Weighted Anderson clusters for a spin-(½, ½, ½, 1) Heisenberg strip with four sites and two triangles per cell

Each cell n ∈ ℤ has spins aₙ, bₙ, cₙ and dₙ of lengths ½, ½, ½ and 1 (ħ = 1), and

H = Σₙ [aₙ·bₙ + aₙ·cₙ + 1.5 bₙ·cₙ + bₙ·dₙ + cₙ·dₙ + cₙ·aₙ₊₁].

Bound the ground-state energy per cell, e, by sharing each coupling among its copies in a finite cluster, equally and then optimally.

Gaps come from the printed, rounded bounds.

If the translates of K add up to H, then e is at least K's lowest level. All bounds are verified and rounded outwards. On the consecutive sites a₁, b₁, c₁, d₁, a₂ (written a₁…a₂), equal shares give

K = a₁·b₁ + a₁·c₁ + (3/2) b₁·c₁ + b₁·d₁ + c₁·d₁ + c₁·a₂.

The sectors of K begin at −1.875 for total spin 0 (3 multiplets), −2.4033 for 1 (6), −1.258 for 2 (4) and 2.125 for 3 (1). The lowest is a root of 512λ³ + 2112λ² + 2456λ + 811. So e ≥ −2.404.

On c₁…a₃, equal shares give

K = a₂·b₂ + a₂·c₂ + (3/2) b₂·c₂ + b₂·d₂ + (1/2) (c₁·d₁ + c₂·d₂ + c₁·a₂ + c₂·a₃).

The sectors of K begin at −2.402 for total spin ½ (19 multiplets), −2.489 for 3/2 (24), −1.840 for 5/2 (16), −0.829 for 7/2 (6) and 2.125 for 9/2 (1). So e ≥ −2.489.

The lowest multiplet has ⟨c₁·d₁⟩ = −0.93 and ⟨c₂·d₂⟩ = −0.32; ⟨c₁·a₂⟩ = −0.24 and ⟨c₂·a₃⟩ = −0.46. To first order, moving part of a positive coupling to a copy with a higher mean raises the level, though the joint optimum need not follow this for every copy. Optimizing and rounding gives

K = a₂·b₂ + a₂·c₂ + 1.5 b₂·c₂ + b₂·d₂ + 0.1 c₁·d₁ + 0.9 c₂·d₂ + 0.4 c₁·a₂ + 0.6 c₂·a₃.

The sectors of K begin at −2.328 for total spin ½, −2.3765 for 3/2, −2.067 for 5/2, −1.003 for 7/2 and 2.125 for 9/2. So e ≥ −2.377. This cluster's −2.375 in the table below uses the shares before rounding.

Matrix-product states of bond dimension χ give e ≤ −2.054 (χ = 2), −2.298 (χ = 4), −2.305 (χ = 8) and −2.306 (χ = 16 to 48). For 11 of the 25 clusters tried, picked by their results, the table has the lower bound with equal shares, that level's total spin, and the bound with optimized shares. A gap is the distance to −2.306 as a fraction of |e| ≈ 2.306.

cluster | spins | states | equal shares | total spin | gap | optimized | gap | time
a₁…a₂ | 5 | 48 | −2.404 | 1 | 4.2% | −2.404 | 4.2% | 0.01 s
a₁…b₂ | 6 | 96 | −2.510 | ½ | 8.8% | −2.403 | 4.2% | 0.03 s
c₁…a₃ | 7 | 288 | −2.489 | 3/2 | 7.9% | −2.375 | 3.0% | 0.04 s
a₁…d₂ | 8 | 576 | −2.427 | 1 | 5.2% | −2.341 | 1.5% | 0.09 s
b₁…a₃ | 8 | 576 | −2.487 | 1 | 7.8% | −2.372 | 2.9% | 0.06 s
c₁…b₃ | 8 | 576 | −2.752 | 1 | 19% | −2.375 | 3.0% | 0.06 s
d₁…c₃ | 8 | 576 | −2.781 | degenerate | 21% | −2.403 | 4.2% | 0.08 s
a₁…a₃ | 9 | 1152 | −2.359 | 3/2 | 2.3% | −2.331 | 1.1% | 0.1 s
d₁…a₄ | 10 | 3456 | −2.359 | degenerate | 2.3% | −2.331 | 1.1% | 0.3 s
c₁…a₄ | 11 | 6912 | −2.406 | 2 | 4.3% | −2.328 | 0.95% | 0.8 s
a₁…d₃ | 12 | 13824 | −2.374 | 3/2 | 2.9% | −2.321 | 0.65% | 2 s

So −2.321 ≤ e ≤ −2.306. The lower bound comes from the row a₁…d₃, by a separate certificate that is not printed. The cluster d₁…c₃, which cuts b₁·d₁, c₁·d₁, c₁·a₂ on the left and b₃·d₃, c₃·d₃, c₃·a₄ on the right, leaves an optimized gap of 0.097, which is 2.8 times the 0.035 of a₁…d₂, which cuts c₀·a₁ on the left and c₂·a₃ on the right. On a₁…a₃ optimizing gains 0.028. With the rest kept equal, reweighting aₙ·bₙ, aₙ·cₙ, bₙ·dₙ, cₙ·dₙ and cₙ·aₙ₊₁ alone recovers 97% of the unrounded gain; bₙ·cₙ alone, 11% (separate gains need not add up).

On a₁…d₃, the rounded shares below, listed from left to right, prove e ≥ −2.323. This cluster's −2.321 in the table above uses the shares before rounding. At the optimum, some state of the lowest level gives all copies of a term one mean. The means are uncertified.

term | copies' means at equal shares | new shares | common mean at the optimum | trial state
aₙ·bₙ | −0.42, −0.29, −0.30 | 0.06, 0.49, 0.45 | −0.335 | −0.347
aₙ·cₙ | −0.31, −0.24, −0.30 | 0.3, 0.57, 0.13 | −0.339 | −0.323
bₙ·cₙ | 0.17, 0.15, 0.25 | 0.35, 0.72, 0.43 | 0.206 | 0.205
bₙ·dₙ | −0.83, −0.91, −0.91 | 0.1, 0.49, 0.41 | −0.889 | −0.878
cₙ·dₙ | −0.61, −0.58, −0.91 | 0.36, 0.52, 0.12 | −0.712 | −0.732
cₙ·aₙ₊₁ | −0.45, −0.47 | 0.5, 0.5 | −0.354 | −0.334

Periodic rings have the uncertified energies per cell −2.3256 for 2 cells (below [−2.321, −2.306]) and −2.3083 for 3 (inside).

With coupling J on aₙ·bₙ, aₙ·cₙ, bₙ·dₙ, cₙ·dₙ and cₙ·aₙ₊₁, the cluster c₁…a₃ has these rounded best shares. The upper bounds use χ ≤ 16.

J | equal-share bound | shares of cₙ·dₙ | cₙ·aₙ₊₁ | e ≥ | e ≤
0.25 | −1.297 | 0, 0.25 | 0, 0.25 | −1.13748 | −1.13708
0.5 | −1.518 | 0, 0.5 | 0, 0.5 | −1.25 | −1.230
1.5 | −3.835 | 0.25, 1.25 | 0.5, 1 | −3.724 | −3.622
2 | −5.209 | 0.25, 1.75 | 0.5, 1.5 | −5.076 | −4.944